Two-electron density-matrix bounds for methyldiazomethane (CH₃CHNN), (10e, 8o)

The model geometry is Cs, with these bond lengths in Å: N1–N2 1.14; C1–N2 1.29; C1–C2 1.50; C1–H1 1.08; C2–H2, C2–H4 1.10; C2–H3 1.10. Angles: N1–N2–C1 180°, N2–C1–C2 121°, H1–C1–C2 123°, H3–C2–C1 111°, H2–C2–C1 112°. Dihedrals: H2–C2–C1–N2 120°, N2–C1–C2–H3 0°, H1–C1–C2–H3 180°. H is the Coulomb Hamiltonian of 10 electrons in the 8 natural orbitals of a ¹A′ CASSCF/cc-pVDZ solution, with 10 inner orbitals (9 a′, 1 a″) kept full. This finite model is defined by its integrals in double precision, and its lower bounds say nothing about the continuum.

Orbitals (Cs labels; main atomic weights):
1 (a′): mainly s; N1 2s 79%, N2 2p 14%
2 (a′): σ(N1–N2); N1 2p 57%, N2 2p 26%
3 (a″): π(N1–N2, C1–N2); N2 2p 60%, C1 2p 29%
4 (a′): π(N1–N2); N2 2p 57%, N1 2p 42%
5 (a″): nonbonding; N1 2p 59%, C1 2p 36%
6 (a″): π*(N1–N2, C1–N2); N2 2p 39%, N1 2p 30%, C1 2p 29%
7 (a′): π*(N1–N2); N1 2p 57%, N2 2p 40%
8 (a′): σ*(N1–N2); N1 2p 36%, N2 2s 27%, N2 2p 17%

The determinant Φ with occupations |22222000⟩ lies at −186.8912 hartree. E is H's lowest singlet eigenvalue, in millihartree (mEh) from there, and −E will be called the correlation energy. How closely does each positivity condition bound E, and what does it forbid?

Energy bounds are rounded outwards (lower ones down, upper ones up). The gaps and percentages that follow come from the printed numbers, and are rounded down where marked ≥.

⟨H⟩ is linear in the one- and two-electron density matrices (the moments), so its minimum under conditions that every state obeys is a lower bound, here certified in interval arithmetic. The minimizing moments are called the optimum. With annihilators a, occupations n = a†a and their total N, ⟨B†B⟩ ≥ 0 for any linear combination B of monomials aa (D), a†a† (Q) or a†a (G). For aaa (T1) or a†aa (T2), the three-electron terms cancel in ⟨B†B + BB†⟩ ≥ 0. The moments are spin-invariant, and obey the sum rules ⟨X(N − 10)⟩ = ⟨XS_z⟩ = 0 for X = 1 or a†a. So the 10 electrons form 15 singlet and 30 triplet pairs, and the 6 holes 6 and 9. The 583 distinct moments fill blocks of these sizes.
operators | A′ | A″
D, Q, spin 0 | 21 | 15
D, Q, spin 1 | 13 | 15
G, spin 0 | 34 | 30
G, spin 1 | 34 | 30
T1, spin 1/2 | 85 | 83
T1, spin 3/2 | 25 | 31
T2, spin 1/2 | 260 | 252
T2, spin 3/2 | 110 | 114

H couples Φ by V = 142 mEh to a function with occupations |22220200⟩ that lies Δ = 722 above it, so those two alone reach about Δ/2 − √(V² + Δ²/4) = −27. Full CI (606 ¹A′ functions) gives a state Ψ with the leading weights |22222000⟩ 0.916, |22220200⟩ 0.022, |22202020⟩ 0.016, |22211110⟩ 0.011, |21212011⟩ 0.0066, |22112110⟩ 0.0054 and occupations 1.994, 1.980, 1.979, 1.938, 1.936, 0.086, 0.068, 0.021. Ψ proves E ≤ −141.913 and is numerically exact, so a lower bound's gap to that is its own slack. Among cheaper upper bounds, CISD (73 functions) gives −131.0, CISDT (239 functions) gives −133.5 and CISDTQ (464 functions) gives −141.64.

In the ladder, Pauli caps each spin orbital at one electron. An eigenvalue is the least value of a condition's mean square over B with coefficients of norm 1, and the last column has those below −10⁻⁵ of the next two conditions, at each optimum.
conditions | E ≥ | gap | gap over −E | seconds | eigenvalues
D | −7677 | 7535.087 | 5310% | 0.1 | Q −3.8, G −19
D+Pauli | −5696 | 5554.087 | 3914% | 0.09 | Q −1.0, G −6.5
DQ | −765 | 623.087 | 439% | 0.1 | G −1.2, T1 −0.28
DG | −184.4 | 42.487 | 30% | 0.2 | Q −0.088, T1 −0.077
DQG | −152.78 | 10.867 | 7.7% | 0.2 | T1 −0.0089, T2 −0.016
DQG+T1 | −149.40 | 7.487 | 5.3% | 0.5 | T2 −0.0051
DQG+T2 | −142.687 | 0.774 | 0.55% | 4.1 | –
DQG+T1+T2 | −142.687 | 0.774 | 0.55% | 4.7 | –

D alone lets orbital 1 [mainly s] hold 4.52 electrons, and Pauli closes 26% of the D gap.

The D+Pauli optimum violates Q, for example on orbitals 1 [mainly s] and 3 [π(N1–N2, C1–N2)]. For B = a†₁↑a†₃↑, B†B = (1−n₁↑)(1−n₃↑) = 1 − n₁↑ − n₃↑ + n₁↑n₃↑ has the rounded mean 0.000 in Ψ, but −0.907 in that optimum. In all, Q closes 89% of the D+Pauli gap. Imposing this inequality alone gives E ≥ −5668, or 0.6% of the gain from Q. All of Q on these 2 orbitals gives E ≥ −5571, or 2.5% of that gain.

The DQ optimum violates G, for example on orbitals 2 [σ(N1–N2)], 4 [π(N1–N2)], 7 [π*(N1–N2)] and 8 [σ*(N1–N2)]. Take B₁ = a†₇↑a₄↑, B₂ = a†₄↓a₇↓ and B₃ = a†₂↑a₈↑.
rounded mean of | Ψ | DQ
B₁†B₁ = n₄↑(1−n₇↑) = n₄↑ − n₄↑n₇↑ | 0.965 | 0.842
B₂†B₂ = (1−n₄↓)n₇↓ = n₇↓ − n₄↓n₇↓ | 0.030 | 0.143
B₃†B₃ = (1−n₂↑)n₈↑ = n₈↑ − n₂↑n₈↑ | 0.009 | 0.117
B₁†B₂ = a†₄↑a₇↑a†₄↓a₇↓ = a†₄↑a†₄↓a₇↓a₇↑ | −0.130 | −0.340
B₁†B₃ = a†₄↑a₇↑a†₂↑a₈↑ = −a†₂↑a†₄↑a₈↑a₇↑ | 0.033 | 0.303
B₂†B₃ = a†₇↓a₄↓a†₂↑a₈↑ = −a†₂↑a†₇↓a₈↑a₄↓ | −0.010 | 0.016
For B = B₁ + B₂ − B₃, the last column gives ⟨B†B⟩ = 0.842 + 0.143 + 0.117 − 2×0.340 − 2×0.303 − 2×0.016 = −0.216, against 0.698 in Ψ. In all, G closes 98% of the DQ gap. Imposing this 3×3 block alone gives E ≥ −738, or 4.4% of the gain from G. All of G on these 4 orbitals gives E ≥ −611, or 25% of that gain.

The DG optimum violates Q, for example on orbitals 3 [π(N1–N2, C1–N2)], 5 [nonbonding] and 6 [π*(N1–N2, C1–N2)]. Take B₁ = a†₆↑a†₆↓, B₂ = a†₅↑a†₅↓ and B₃ = a†₃↑a†₃↓.
rounded mean of | Ψ | DG
B₁†B₁ = (1−n₆↑)(1−n₆↓) = 1 − n₆↑ − n₆↓ + n₆↑n₆↓ | 0.946 | 0.930
B₂†B₂ = (1−n₅↑)(1−n₅↓) = 1 − n₅↑ − n₅↓ + n₅↑n₅↓ | 0.024 | 0.033
B₃†B₃ = (1−n₃↑)(1−n₃↓) = 1 − n₃↑ − n₃↓ + n₃↑n₃↓ | 0.006 | 0.012
B₁†B₂ = a₆↓a₆↑a†₅↑a†₅↓ = a†₅↑a†₅↓a₆↓a₆↑ | −0.147 | −0.172
B₁†B₃ = a₆↓a₆↑a†₃↑a†₃↓ = a†₃↑a†₃↓a₆↓a₆↑ | −0.071 | −0.112
B₂†B₃ = a₅↓a₅↑a†₃↑a†₃↓ = a†₃↑a†₃↓a₅↓a₅↑ | 0.011 | −0.015
For B = B₁ + 3B₂ + 3B₃, the last column gives ⟨B†B⟩ = 0.930 + 9×0.033 + 9×0.012 − 6×0.172 − 6×0.112 − 18×0.015 = −0.639, against 0.106 in Ψ. In all, Q closes 74% of the DG gap. Imposing this 3×3 block alone gives E ≥ −182.7, or 5.4% of the gain from Q. All of Q on these 3 orbitals gives E ≥ −178.3, or 19% of that gain.

The DQG optimum violates T1, for example on orbitals 3 [π(N1–N2, C1–N2)], 5 [nonbonding] and 6 [π*(N1–N2, C1–N2)]. Take B₁ = a₅↑a₃↓a₃↑, B₂ = a₅↓a₅↑a₃↑, B₃ = a₆↓a₆↑a₃↑ and B₄ = a₆↓a₆↑a₅↑ (braces are anticommutators).
rounded mean of | Ψ | DQG
{B₁†, B₁} = n₃↑n₃↓n₅↑ + (1−n₃↑)(1−n₃↓)(1−n₅↑) = 1 − n₃↑ − n₃↓ − n₅↑ + n₃↑n₃↓ + n₃↑n₅↑ + n₃↓n₅↑ | 0.9534 | 0.9526
{B₂†, B₂} = n₃↑n₅↑n₅↓ + (1−n₃↑)(1−n₅↑)(1−n₅↓) | 0.9500 | 0.9487
{B₃†, B₃} = n₃↑n₆↑n₆↓ + (1−n₃↑)(1−n₆↑)(1−n₆↓) | 0.0252 | 0.0251
{B₄†, B₄} = n₅↑n₆↑n₆↓ + (1−n₅↑)(1−n₆↑)(1−n₆↓) | 0.0075 | 0.0061
{B₁†, B₂} = −[n₃↑n₅↑ − (1−n₃↑)(1−n₅↑)]a†₃↓a₅↓ = (1 − n₃↑ − n₅↑)a†₃↓a₅↓ | 0.0054 | 0.0058
{B₁†, B₃} = [n₃↑ + (1−n₃↑)]a†₃↓a†₅↑a₆↓a₆↑ = a†₃↓a†₅↑a₆↓a₆↑ | −0.0250 | −0.0290
{B₁†, B₄} = [n₅↑ + (1−n₅↑)]a†₃↑a†₃↓a₆↓a₆↑ = a†₃↑a†₃↓a₆↓a₆↑ | −0.0714 | −0.0764
{B₂†, B₃} = [n₃↑ + (1−n₃↑)]a†₅↑a†₅↓a₆↓a₆↑ = a†₅↑a†₅↓a₆↓a₆↑ | −0.1469 | −0.1535
{B₂†, B₄} = −[n₅↑ + (1−n₅↑)]a†₃↑a†₅↓a₆↓a₆↑ = −a†₃↑a†₅↓a₆↓a₆↑ | −0.0250 | −0.0290
{B₃†, B₄} = [n₆↑n₆↓ − (1−n₆↑)(1−n₆↓)]a†₃↑a₅↑ = −(1 − n₆↑ − n₆↓)a†₃↑a₅↑ | 0.0058 | 0.0045
For B = B₁ + B₂ + 6B₃ + 7B₄, the last column gives ⟨B†B + BB†⟩ = 0.9526 + 0.9487 + 36×0.0251 + 49×0.0061 + 2×0.0058 − 12×0.0290 − 14×0.0764 − 12×0.1535 − 14×0.0290 + 84×0.0045 = −0.1722, against 0.2637 in Ψ. In all, T1 closes 31% of the DQG gap. Imposing this 4×4 block alone gives E ≥ −152.63, or 4.4% of the gain from T1. All of T1 on these 3 orbitals gives E ≥ −152.51, or 8.0% of that gain.

The DQG optimum violates T2, for example on orbitals 4 [π(N1–N2)], 5 [nonbonding] and 6 [π*(N1–N2, C1–N2)]. Take B₁ = a†₄↓a₆↓a₅↑ and B₂ = a†₄↑a₆↑a₅↑.
rounded mean of | Ψ | DQG
{B₁†, B₁} = (1−n₄↓)n₅↑n₆↓ + n₄↓(1−n₅↑)(1−n₆↓) = n₄↓ − n₄↓n₅↑ − n₄↓n₆↓ + n₅↑n₆↓ | 0.0068 | 0.0027
{B₂†, B₂} = (1−n₄↑)n₅↑n₆↑ + n₄↑(1−n₅↑)(1−n₆↑) | 0.0026 | 0.0014
{B₁†, B₂} = −[n₅↑ + (1−n₅↑)]a†₄↑a†₆↓a₆↑a₄↓ = −a†₄↑a†₆↓a₆↑a₄↓ | −0.0023 | −0.0049
In the last column the cross term's size exceeds the Cauchy–Schwarz limit √(0.0027×0.0014) = 0.0019. For B = B₁ + B₂, ⟨B†B + BB†⟩ = 0.0027 + 0.0014 − 2×0.0049 = −0.0057, against 0.0048 in Ψ. In all, T2 closes 93% of the DQG gap. Imposing this 2×2 block alone gives E ≥ −152.67, or 1.1% of the gain from T2. All of T2 on these 3 orbitals gives E ≥ −152.65, or 1.3% of that gain.

The DQG+T1 optimum violates T2, for example on orbitals 4 [π(N1–N2)], 6 [π*(N1–N2, C1–N2)] and 7 [π*(N1–N2)]. Take B₁ = a†₆↓a₇↑a₆↑ and B₂ = a†₄↓a₇↑a₄↑.
rounded mean of | Ψ | DQG+T1
{B₁†, B₁} = n₆↑(1−n₆↓)n₇↑ + (1−n₆↑)n₆↓(1−n₇↑) = n₆↓ − n₆↑n₆↓ + n₆↑n₇↑ − n₆↓n₇↑ | 0.0080 | 0.0054
{B₂†, B₂} = n₄↑(1−n₄↓)n₇↑ + (1−n₄↑)n₄↓(1−n₇↑) | 0.0019 | 0.0020
{B₁†, B₂} = [n₇↑ + (1−n₇↑)]a†₄↓a†₆↑a₆↓a₄↑ = a†₄↓a†₆↑a₆↓a₄↑ | 0.0023 | 0.0043
In the last column the cross term's size exceeds the Cauchy–Schwarz limit √(0.0054×0.0020) = 0.0033. For B = B₁ − B₂, ⟨B†B + BB†⟩ = 0.0054 + 0.0020 − 2×0.0043 = −0.0012, against 0.0053 in Ψ. In all, T2 closes 90% of the DQG+T1 gap. Imposing this 2×2 block alone gives E ≥ −149.36, or 0.6% of the gain from T2. All of T2 on these 3 orbitals gives E ≥ −149.35, or 0.7% of that gain.

The optima's moments, here and above, are uncertified. In this selection, n with no arrow counts both spins, and S is an orbital's spin.
rounded mean of | Ψ | DQG+T1+T2 | DQG+T1 | DQG | DQ
n₁ | 1.994 | 1.993 | 1.991 | 1.991 | 1.978
n₂ | 1.980 | 1.979 | 1.978 | 1.977 | 1.767
n₃ | 1.979 | 1.978 | 1.975 | 1.973 | 1.909
n₄ | 1.938 | 1.937 | 1.932 | 1.929 | 1.713
n₅ | 1.936 | 1.935 | 1.930 | 1.927 | 1.757
n₆ | 0.086 | 0.087 | 0.090 | 0.089 | 0.322
n₇ | 0.068 | 0.069 | 0.081 | 0.089 | 0.315
n₈ | 0.021 | 0.021 | 0.023 | 0.024 | 0.239
a†₆↑a†₆↓a₅↓a₅↑ | −0.147 | −0.147 | −0.153 | −0.153 | −0.252
a†₇↑a†₇↓a₄↓a₄↑ | −0.130 | −0.131 | −0.140 | −0.141 | −0.340
a†₆↑a†₆↓a₃↓a₃↑ | −0.071 | −0.072 | −0.079 | −0.076 | −0.143
S₄·S₇ | −0.016 | −0.015 | −0.016 | −0.015 | −0.007
S₅·S₆ | −0.010 | −0.010 | −0.010 | −0.009 | −0.039

So −142.687 ≤ E ≤ −141.913. CISD provably holds at least 131.0/152.78 ≥ 85.7% of the correlation energy by DQG, and 131.0/142.687 ≥ 91.8% by DQG+T1+T2.